A quantum dot of 15 unit cubes in two layers

Layer 1:
· A B ·
C D E F
G H · ·

Layer 2:
· I J ·
K L M ·
N O · ·

Layers are stacked along z, with x to the right and y up the page. Bound the lowest eigenvalue λ of the continuum −∇² in the union of A to O, with ψ = 0 on its surface. How much does λ rise when one cube is removed?

Bounds, including those on each rise, are rounded outwards (lower ones down, upper ones up). Gaps and rises come from the printed bounds.

Enlarging the dot lowers λ, so the enclosing 4×3×2 box gives λ ≥ π²(1/16 + 1/9 + 1/4) ≥ 4.180. The ball of the same volume 15, with a radius just under 1.5300, lies lower too (Faber–Krahn), so λ ≥ π²/1.5300² ≥ 4.216. Along a wall-to-wall chord of length ℓ, the kinetic energy is at least π²/ℓ² per unit probability. Summed over the axis-parallel chords through a point, 1/ℓ² is 1/16 + 1/9 + 1/4 = 61/144 in D; 1/9 + 1/9 + 1/4 = 17/36 in L; 1/16 + 1/4 + 1/4 = 9/16 in C and E; 1/9 + 1/4 + 1/4 = 11/18 in A, H, I, K, M and O; 1/4 + 1/4 + 1/4 = 3/4 in B, G, J and N; 1/16 + 1 + 1 = 33/16 in F. So λ ≥ 61π²/144 ≥ 4.180.

A plane section, which costs at least its own lowest level (certified separately), can replace two of the chords. Each cube then pays for its section and for the chord normal to it.

normal | sections and their lower bounds | a cheapest cube | λ ≥
x | ADHILO 3.56; BEJM, CGKN 4.93; F 19.73 | D: 3.56 + π²/16 | 4.17
y | CDEFKLM 3.49; ABIJ, GHNO 4.93 | D: 3.49 + π²/9 | 4.58
z | ABCDEFGH 3.60; IJKLMNO 3.68 | A: 3.60 + π²/4 | 6.06

The inscribed 2×2×2 box ABDEIJLM gives λ ≤ 3π²/4 ≤ 7.403. A better trial state mixes the normalized ground states of four boxes, each extended by zero: u₁ on ABDEIJLM (2×2×2, level 7.403), u₂ on CDGHKLNO (2×2×2, level 7.403), u₃ on ADHILO (1×3×2, level 13.44) and u₄ on CDEKLM (3×1×2, level 13.44). Where they overlap, (∫uᵢuⱼ, ∫∇uᵢ·∇uⱼ) is (0.101, −0.250) for u₁u₂; (0.486, 2.94) for u₁u₃, u₁u₄, u₂u₃ and u₂u₄; (0.512, 2.40) for u₃u₄. These are rounded to the safe side, and ψ = 10u₁ + 10u₂ + u₃ + u₄ has ∫ψ² ≥ 262.104 and ∫|∇ψ|² ≤ 1697.48, so λ ≤ 6.477.

Hersch's method gives each shared face its own number p, and adds p∫ψ² over that face to the energy on one side and −p∫ψ² on the other, which changes nothing in total. Each cube then separates into intervals with these Robin coefficients at their ends (∞ at walls), and λ is at least the lowest cube's level. The table gives each interval's two coefficients and its ground state, with rounded constants and coordinates measured within the cube, and adds up the exact levels, each rounded down.

cube | x ends: ground state | y | z | level ≥
A | (∞, 0.3): sin(1.74x) | (−0.9, ∞): sin(0.542(1−y)) | (∞, 0): sin(πz/2) | 3.03 + 0.29 + 2.46 = 5.78
B | (−0.3, ∞): sin(1.35(1−x)) | (−0.5, ∞): sin(1.17(1−y)) | (∞, 0.1): sin(1.63z) | 1.82 + 1.35 + 2.66 = 5.83
C | (∞, −0.9): sin(0.542x) | (0.3, ∞): sin(1.74(1−y)) | (∞, 0): sin(πz/2) | 0.29 + 3.03 + 2.46 = 5.78
D | (0.9, 1): cos(1.28x − 0.61) | (1, 0.9): cos(1.28y − 0.66) | (∞, 0): sin(πz/2) | 1.63 + 1.63 + 2.46 = 5.72
E | (−1, 3.7): sinh(0.731(1−x) + 0.20) | (∞, 0.5): sin(1.84y) | (∞, 0.2): sin(1.69z) | −0.54 + 3.37 + 2.85 = 5.68
F | (−3.7, ∞): sinh(3.70(1−x)) | (∞, ∞): sin(πy) | (∞, ∞): sin(πz) | −13.66 + 9.86 + 9.86 = 6.06
G | (∞, −0.4): sin(1.26x) | (∞, −0.3): sin(1.35y) | (∞, −0.1): sin(1.50z) | 1.59 + 1.82 + 2.26 = 5.67
H | (0.4, ∞): sin(1.79(1−x)) | (∞, −1): y | (∞, 0): sin(πz/2) | 3.20 + 2.46 = 5.66
I | (∞, 0.4): sin(1.79x) | (−1, ∞): (1−y) | (0, ∞): cos(πz/2) | 3.20 + 2.46 = 5.66
J | (−0.4, ∞): sin(1.26(1−x)) | (−0.3, ∞): sin(1.35(1−y)) | (−0.1, ∞): sin(1.50(1−z)) | 1.59 + 1.82 + 2.26 = 5.67
K | (∞, −1): x | (0.4, ∞): sin(1.79(1−y)) | (0, ∞): cos(πz/2) | 3.20 + 2.46 = 5.66
L | (1, 0.8): cos(1.25x − 0.68) | (1, 1): cos(1.31y − 0.65) | (0, ∞): cos(πz/2) | 1.55 + 1.70 + 2.46 = 5.71
M | (−0.8, ∞): sin(0.759(1−x)) | (∞, 0.3): sin(1.74y) | (−0.2, ∞): sin(1.43(1−z)) | 0.57 + 3.03 + 2.05 = 5.65
N | (∞, −0.4): sin(1.26x) | (∞, −0.4): sin(1.26y) | (0.1, ∞): sin(1.63(1−z)) | 1.59 + 1.59 + 2.66 = 5.84
O | (0.4, ∞): sin(1.79(1−x)) | (∞, −1): y | (0, ∞): cos(πz/2) | 3.20 + 2.46 = 5.66

Hence λ ≥ 5.65, set by M, which falls short of the planes' 6.06. Subdividing tightens this. Each row below uses the optimal p on its grid for the lower bound, and Rayleigh–Ritz with piecewise triquadratic functions for the upper one. Graded parts grow as 1:3:5 from both ends.

parts per side | numbers p | functions | lower | upper | gap/upper | time
1 | 24 | 53 | 5.72 | 6.25 | 8.5% | 10 ms
2 equal | 276 | 659 | 5.92 | 6.19 | 4.4% | 50 ms
4 equal | 2544 | 6407 | 6.04 | 6.17 | 2.1% | 0.8 s
4 graded | 2544 | 6407 | 6.066 | 6.160 | 1.5% | 1.0 s
6 graded | 8964 | 23003 | 6.108 | 6.156 | 0.78% | 8.7 s

Removing a cube can only raise λ. The same method encloses the new level, here for seven of the cubes, favouring the well-occupied ones, beside the (uncertified) probability that each held before. Rises are measured from [6.108, 6.156].

removed | probability | lower | upper | rise
C | 5.3% | 6.859 | 6.943 | 11% to 14%
D | 20% | 9.94 | 10.23 | 61% to 68%
E, which cuts off F | 6.0% | 6.918 | 6.995 | 12% to 15%
I | 5.5% | 6.910 | 6.989 | 12% to 15%
J | 3.9% | 6.615 | 6.712 | 7.4% to 9.9%
L | 20% | 9.89 | 10.18 | 60% to 67%
M | 5.7% | 6.917 | 6.994 | 12% to 15%